Borromean windows of AABB and its parts, in Yukawa wells

Particles move in the three-dimensional continuum at zero total momentum, with H = Σkᵢpᵢ² + gΣxᵢⱼ v(rᵢⱼ), p = −i∇ and v(r) = −exp(−r)/r. Here k = ħ²/2m is 1/3 for A and 1 for B, and x is 0.4 for AA, 1 for AB and 1.2 for BB. Like particles are bosons. For AAB, ABB and AABB, numbered as written, bound the critical g above which H has negative spectrum. Which can be bound while none of their parts is?

Bounds are rounded outwards (lower ones down, upper ones up), which can only narrow a proved window. The table's ratios come from the printed bounds, and are also rounded outwards.

Counting nodes at zero energy shows that p² + gv first binds at g₀ ∈ [1.6798, 1.6799]. So a pair binds at g₀(kᵢ + kⱼ)/x, which is in [2.799, 2.800] for AA, [2.239, 2.240] for AB and [2.799, 2.800] for BB.
If the kinetic energy T is at least Σaᵢⱼpᵢⱼ², with each pᵢⱼ conjugate to rᵢⱼ, then H ≥ 0 for g ≤ g₀ min(a/x). The naive shares (kᵢ + kⱼ)/(number of bodies − 1) drop each pair's overall motion, and Hall and Post's (kᵢ + kⱼ)(mᵢ + mⱼ)/Σm do not. Better still, take a simplex with squared edges Dᵢⱼ, put (Dⱼₗ − Dᵢₗ)/2Dᵢⱼ of each spectator's pₗ into pᵢⱼ, match T whenever pᵢ = −pⱼ and the rest vanish, and tune D until a is nearly proportional to x. Shares and their equations are exact rationals, used unrounded, and decimals of a/x are rounded down. In the other direction, a trial state has negative energy above g = ⟨T⟩/⟨−Σxv⟩.

AAB. For AA and AB, the naive a/x = (5/6, 2/3) gives 1.119, and Hall and Post's (10/7, 16/21) gives 1.279. Edges D₁₂ = 17 and D₁₃ = 21 give p₁₂ = (p₁ − p₂)/2 and p₁₃ = (p₁ − p₃)/2 + (2/21)p₂. Matching needs
a₁₂ + 0.3277 a₁₃ ≈ 0.6667
(1/4) a₁₂ + 1.3543 a₁₃ ≈ 1.333
so T ≈ 0.3662 p₁₂² + 0.9169 (p₁₃² + p₂₃²). Now a/x ≥ (0.9155, 0.9169), and nothing binds up to 1.537. A Gaussian with ⟨r²⟩ ≈ (3.45, 4.21) has ⟨T⟩ ≤ 1.220 and ⟨Σxv⟩ ≤ −0.4907, so its energy is negative from g = 2.487.

ABB. For AB and BB, the naive a/x = (2/3, 5/6) gives 1.119, and Hall and Post's (16/15, 2/3) gives 1.119. Edges D₁₂ = 23 and D₂₃ = 31 give p₁₂ = (p₁ − p₂)/2 + (4/23)p₃ and p₂₃ = (p₂ − p₃)/2. Matching needs
1.1063 a₁₂ + (1/4) a₂₃ ≈ 1.333
0.9083 a₁₂ + a₂₃ ≈ 2
so T ≈ 0.9478 (p₁₂² + p₁₃²) + 1.139 p₂₃². Now a/x ≥ (0.9477, 0.9492), and nothing binds up to 1.591. A Gaussian with ⟨r²⟩ ≈ (3.70, 4.92) has ⟨T⟩ ≤ 1.673 and ⟨Σxv⟩ ≤ −0.6499, so its energy is negative from g = 2.575.

AABB. For AA, AB and BB, the naive a/x = (5/9, 4/9, 5/9) gives 0.746, and Hall and Post's (5/4, 2/3, 5/12) gives only 0.699. Edges D₁₂ = 38, D₁₃ = 51 and D₃₄ = 66 give p₁₂ = (p₁ − p₂)/2, p₁₃ = (p₁ − p₃)/2 + (13/102)p₂ + (5/34)p₄ and p₃₄ = (p₃ − p₄)/2. Matching needs
a₁₂ + (1444/2601) a₁₃ = 2/3
(1/4) a₁₂ + (3950/2601) a₁₃ + (1/4) a₃₄ = 4/3
(484/289) a₁₃ + a₃₄ = 2
so T = (176/625) p₁₂² + (867/1250) (p₁₃² + p₁₄² + p₂₃² + p₂₄²) + (524/625) p₃₄². Now a/x ≥ (0.7040, 0.6936, 0.6986), and nothing binds up to 1.165. A Gaussian with ⟨r²⟩ ≈ (3.03, 3.98, 5.09) has ⟨T⟩ ≤ 2.149 and ⟨Σxv⟩ ≤ −1.138, so its energy is negative from g = 1.889.

Sums of correlated Gaussians (their number and time in brackets) give upper bounds. The last column is the critical g relative to the g at which one of the cluster's pairs first binds, so it is at most 1.
cluster | critical g ≥ | ≤, small basis | ≤, large basis | ratio
AAB | 1.537 | 1.900 (8, 0.1 s) | 1.872 (32, 1.0 s) | [0.686, 0.837]
ABB | 1.591 | 1.959 (8, 0.1 s) | 1.931 (32, 1.0 s) | [0.710, 0.863]
AABB | 1.165 | 1.542 (10, 0.4 s) | 1.527 (48, 8.7 s) | [0.520, 0.683]
AAB is bound with no bound part for 1.872 < g ≤ 2.239. ABB is bound with no bound part for 1.931 < g ≤ 2.239. AABB is bound with no bound part for 1.527 < g ≤ 1.537.